The one-dimensional soft-Coulomb model of [H–H–He–H–H]²⁺

Four electrons on a continuous line repel by w(r) = 1/√(r² + 0.5625), in atomic units. Fixed nuclei of charges 1, 1, 2, 1 and 1 at x = −5, −2.5, 0, 2.5 and 5 attract each with v(x) = −1/√((x + 5)² + 0.5625) − 1/√((x + 2.5)² + 0.5625) − 2/√(x² + 0.5625) − 1/√((x − 2.5)² + 0.5625) − 1/√((x − 5)² + 0.5625). E is the lowest singlet, and E′ the lowest triplet. Nuclear repulsion is not included.

Bounds, including those on v, orbital energies and Onsager's cost, are rounded outwards (lower ones down, upper ones up). Gaps and the percentage recovered come from the printed numbers.

Cutting the line at ±11 with Neumann conditions can only lower E, and v ≥ −0.601 outside. With one, two, three or four electrons out there, their repulsion dropped and the rest bounded as below, the energy is at least −7.143 − 0.601 = −7.744, −5.443 − 2 × 0.601 = −6.645, −3.138 − 3 × 0.601 = −4.941 or −4 × 0.601 = −2.404. So a lower bound for |x| < 11 holds on the whole line, up to −7.744.

At the nuclei, v(0) = −1/√25.5625 − 1/√6.8125 − 8/3 − 1/√6.8125 − 1/√25.5625 = −3.829, v(2.5) = −1/√56.8125 − 1/√25.5625 − 2/√6.8125 − 4/3 − 1/√6.8125 = −2.813 and v(5) = −1/√100.5625 − 1/√56.8125 − 2/√25.5625 − 1/√6.8125 − 4/3 = −2.344. Inside the cuts, orbitals 1 to 5 have energies of at least −3.138, −2.494, −2.296, −1.983, −1.823. Dropping w gives E ≥ −2 × 3.138 − 2 × 2.494 = −11.264.

Onsager: w is positive definite, so the four electrons with countercharges 0.4, 0.7, 1.3, 0.7 and 0.4 at −5, −2.5, 0, 2.5 and 5 have energy ≥ 0, self-terms included. In place of their repulsion, v becomes −0.6/√((x + 5)² + 0.5625) − 0.3/√((x + 2.5)² + 0.5625) − 0.7/√(x² + 0.5625) − 0.3/√((x − 2.5)² + 0.5625) − 0.6/√((x − 5)² + 0.5625), at a cost of ½(4 + 0.4² + 0.7² + 1.3² + 0.7² + 0.4²)w(0) + 2.38w(2.5) + 1.53w(5) + 0.56w(7.5) + 0.16w(10) ≤ 5.965. The new levels inside the cuts give E ≥ −2 × 1.086 − 2 × 0.909 − 5.965 = −9.955, recovering 48% of w's effect (about 2.75).

A preliminary trial state gives E ≤ −8.49. Bazley's inequality w ≥ P[P(w + c)⁻¹P]⁻¹P − c holds for any projection P and shift c > 0. If P keeps the orbital products with energy under the cutoff −8.49 + 6c, all others stay at or above −8.49, and a finite matrix gives the bound. Projected singly, the pairs in the orbitals (1,1,2,2), even or odd under exchange, would trade means for harmonic means:
pair | number | ⟨w⟩ | 1/⟨1/(w + 0.1)⟩ − 0.1
(1,1) even | 1 | 0.921 | 0.809
(1,2) odd | 3 | 0.553 − 0.094 ≈ 0.459 | 0.402
(1,2) even | 1 | 0.553 + 0.094 ≈ 0.647 | 0.518
(2,2) even | 1 | 0.569 | 0.391
First order is about −11.264 + 0.921 + 3 × 0.459 + 0.647 + 0.569 ≈ −7.750. The cutoff −7.89 keeps 240 singlets and gives −8.536. The best trial state's main configurations in the first eight orbitals have these uncertified weights.
orbitals | energy | in that matrix's lowest state | in the best trial state
(1,1,2,4) | −2 × 3.138 − 2.494 − 1.983 = −10.753 | 0.3136 | 0.3117
(1,1,3,3) | −2 × 3.138 − 2 × 2.296 = −10.868 | 0.1910 | 0.1846
(1,1,2,2) | −2 × 3.138 − 2 × 2.494 = −11.264 | 0.1628 | 0.1609
(1,1,3,5) | −2 × 3.138 − 2.296 − 1.823 = −10.395 | 0.1372 | 0.1344
(1,1,4,4) | −2 × 3.138 − 2 × 1.983 = −10.242 | 0.1033 | 0.1034
(1,1,5,5) | −2 × 3.138 − 2 × 1.823 = −9.922 | 0.0265 | 0.0270
(1,2,3,4) | −3.138 − 2.494 − 2.296 − 1.983 = −9.911 | 0.0136 | 0.0164
all others | – | 0.0520 | 0.0616

Rayleigh–Ritz with walls at ±11 gives upper bounds, and gaps are relative to w's effect, 2.75.
c | cutoff | Neumann states | lower | upper | gap | time
0.1 | −7.89 | 240 | −8.536 | −8.514 | 0.80% | 0.097 s
0.3 | −6.69 | 710 | −8.5254 | −8.5169 | 0.31% | 0.35 s
With fewer states, Neumann cuts at ±6 give −8.662 inside but only −8.798 outside, and walls there give −8.409. Neumann cuts at ±8 give −8.531 inside and −8.068 outside, and walls there give −8.514. Altogether −8.5254 ≤ E ≤ −8.5169.

The same method encloses the other state.
state | bound without w (inside the cuts) | main orbitals and weight | lower | upper | minus E
lowest triplet | −11.066 | (1,1,2,3), 36% | −8.5197 | −8.5112 | [−0.0028, 0.0142]

Moving the five nuclei gives:
spacings | nuclear repulsion | that plus E | E′ − E (≥ 0 by Lieb–Mattis)
1.5, 1.5, 1.5, 1.5 | 6w(1.5) + 5w(3) + 2w(4.5) + w(6) = 5.7984 | [−4.890, −4.879] | [0.110, 0.133]
2, 2, 2, 2 | 6w(2) + 5w(4) + 2w(6) + w(8) = 4.4928 | [−4.9305, −4.9219] | [0.0200, 0.0375]
2.5, 2.5, 2.5, 2.5 | 6w(2.5) + 5w(5) + 2w(7.5) + w(10) = 3.65278 | [−4.8727, −4.8641] | [0, 0.0142]
3, 3, 3, 3 | 6w(3) + 5w(6) + 2w(9) + w(12) = 3.0718 | [−4.796, −4.781] | [0, 0.017]
4, 4, 4, 4 | 6w(4) + 5w(8) + 2w(12) + w(16) = 2.3254 | [−4.664, −4.641] | [0, 0.026]
So along this path the total has a local minimum between (1.5, 1.5, 1.5, 1.5) and (2.5, 2.5, 2.5, 2.5).